Lattice gas on the oblique lattice, with a hard core, V₂, V₃ and V₅

The infinite oblique lattice consists of the integer points (x, y), with metric R² = 3x² + 2xy + 4y². Each site has an occupation n = 0 or 1, and H = Σ V nᵢnⱼ, counting each pair once, with couplings labelled by symmetry class. No two particles may form a pair of class 1.

class | R² | example | pairs per site
1 | 3 | (0,0) to (1,0) | 1
2 | 4 | (0,0) to (0,1) | 1
3 | 5 | (1,0) to (0,1) | 1
5 | 12 | (2,0) to (0,1), no site at its midpoint | 1

Bound the least energy per site E₀ at each density θ from 0 to close packing, for (V₂, V₃, V₅) = (1, 1, −1), (−5, −2, 3), (−20, 20, 19) and (20, 9, 4).

With spatial averages θ = ⟨n⟩ and P = ⟨nᵢnⱼ⟩, the energy per site is E = V₂P₂ + V₃P₃ + V₅P₅. An inequality that holds in every state of a small cluster can be averaged over all the cluster's symmetry images. That makes it a linear constraint on these moments in any configuration, periodic or not. Below, a, b, c, … are the values on a cluster's sites, in order, and brackets give the classes of their pairs. Coexisting domains of two structures attain the chord between their points (θ, E). Kanamori's method proves a chord to be E₀ by writing E minus the chord as a sum of nonnegative terms.

For (1, 1, −1), E = P₂ + P₃ − P₅. A search of periodic cells suggests these structures, with moments (θ, P₂, P₃, P₅):
I: the empty lattice; (0, 0, 0, 0); E = 0
II: particles only where x − y ≡ 0 mod 3 (3-site cell); (1/3, 0, 0, 1/3); E = −1/3
III: particles only where x ≡ 0 mod 2 (2-site cell); (1/2, 1/2, 0, 1/2); E = 0

On the pair a (2,0), b (0,1) [in class 5], L₁ = ⟨a(1−b)⟩ = θ − P₅ ≥ 0.
Chord I–II is exact, as E + θ = L₁ + P₂ + P₃ ≥ 0.
On the triangle a (0,0), b (1,0), c (0,1) [ab excluded; ac in class 2; bc in 3], the integer N = a+b+c has ⟨N⟩ = 3θ and ⟨N²⟩ = 3θ + 2P₂ + 2P₃, so (N−1)(N−2) ≥ 0 gives L₂ = 1 − 3θ + P₂ + P₃ ≥ 0.
Chord II–III is exact, as E − (2θ − 1) = L₁ + L₂ ≥ 0.
On (0,0), (1,0) [excluded], L₃ = ⟨(1−a)(1−b)⟩ = 1 − 2θ ≥ 0.
Also 1/2 − θ = (1/2)L₃, so III is close-packed.

So at chemical potential μ the ground state has θ = 1/3 for −1 < μ < 2. A linear program at fixed θ also bounds E₀, starting from the range that the one-site moment leaves each term alone (Fréchet's inequalities). The table gives its bound at the θ of II and III as larger clusters are admitted, and the worst gap there, relative to |E| = 1/3 of II.

θ | 1/3 | 1/2 | gap
each term alone (Fréchet) | −1/3 | −1/2 | 150%
plus L on ≤ 2 sites | −1/3 | −1/2 | 150%
plus L on ≤ 3 sites | −1/3 | 0 | 0

For (−5, −2, 3), E = −5P₂ − 2P₃ + 3P₅. The candidates are:
I: θ = 0, E = 0
IV: particles only where x ≡ 0 mod 3 (3-site cell); (1/3, 1/3, 0, 0); E = −5/3
V: particles only where x + y ≡ 0 mod 2 (2-site cell); (1/2, 0, 1/2, 0); E = −1

On the sites of L₂, (a+b−c)(a+b−c−1) ≥ 0 gives L₄ = θ − P₂ − P₃ ≥ 0.
Chord I–IV is exact, as E + 5θ = 5L₄ + 3P₃ + 3P₅ ≥ 0.
On (1,0), (2,0), (0,1) [ab excluded; ac in 3; bc in 5], (a+b+c−1)(a+b+c−2) ≥ 0 gives L₅ = 1 − 3θ + P₃ + P₅ ≥ 0.
Chord IV–V is exact, as E − (4θ − 3) = 5L₄ + 3L₅ ≥ 0.
So θ = 1/3 for −5 < μ < 4. At θ = 1/3 the linear program's bound, with Fréchet's inequalities always kept, drops from −5/3 to −7/3 without L₄. No other single L matters there.

For (−20, 20, 19), E = −20P₂ + 20P₃ + 19P₅. The candidates are:
I: θ = 0, E = 0
IV: θ = 1/3, E = −20/3
III: θ = 1/2, E = −1/2

Chord I–IV is exact, as E + 20θ = 20L₄ + 40P₃ + 19P₅ ≥ 0.
Chord IV–III is exact, as E − (37θ − 19) = 20L₄ + 19L₅ + 21P₃ ≥ 0.
So θ = 1/3 for −20 < μ < 37.

For (20, 9, 4), E = 20P₂ + 9P₃ + 4P₅. The candidates are:
I: θ = 0, E = 0
VI: particles only where x − y ≡ 0 mod 4 (4-site cell); (1/4, 0, 0, 0); E = 0
II: θ = 1/3, E = 4/3
V: θ = 1/2, E = 9/2

Chord I–VI is exact, as E = 20P₂ + 9P₃ + 4P₅ ≥ 0.
On the parallelogram a (0,0), b (1,0), c (−1,1), d (0,1) [ab, cd excluded; ad in 2; ac, bd in 3; bc in 5], N = a+b+c+d has ⟨N⟩ = 4θ and ⟨N²⟩ = 4θ + 2P₂ + 4P₃ + 2P₅, so (N−1)(N−2) ≥ 0 gives L₆ = 1 − 4θ + P₂ + 2P₃ + P₅ ≥ 0.
Chord VI–II is exact, as E − (16θ − 4) = 4L₆ + 16P₂ + P₃ ≥ 0.
Chord II–V is exact, as E − (19θ − 5) = L₂ + 4L₆ + 15P₂ ≥ 0.
So θ = 1/4 for 0 < μ < 16 and θ = 1/3 for 16 < μ < 19. At θ = 1/2 the linear program's bound drops from 9/2 to 17/4 without L₂. No other single L matters there.

The searches whose results were kept took 0.3 s.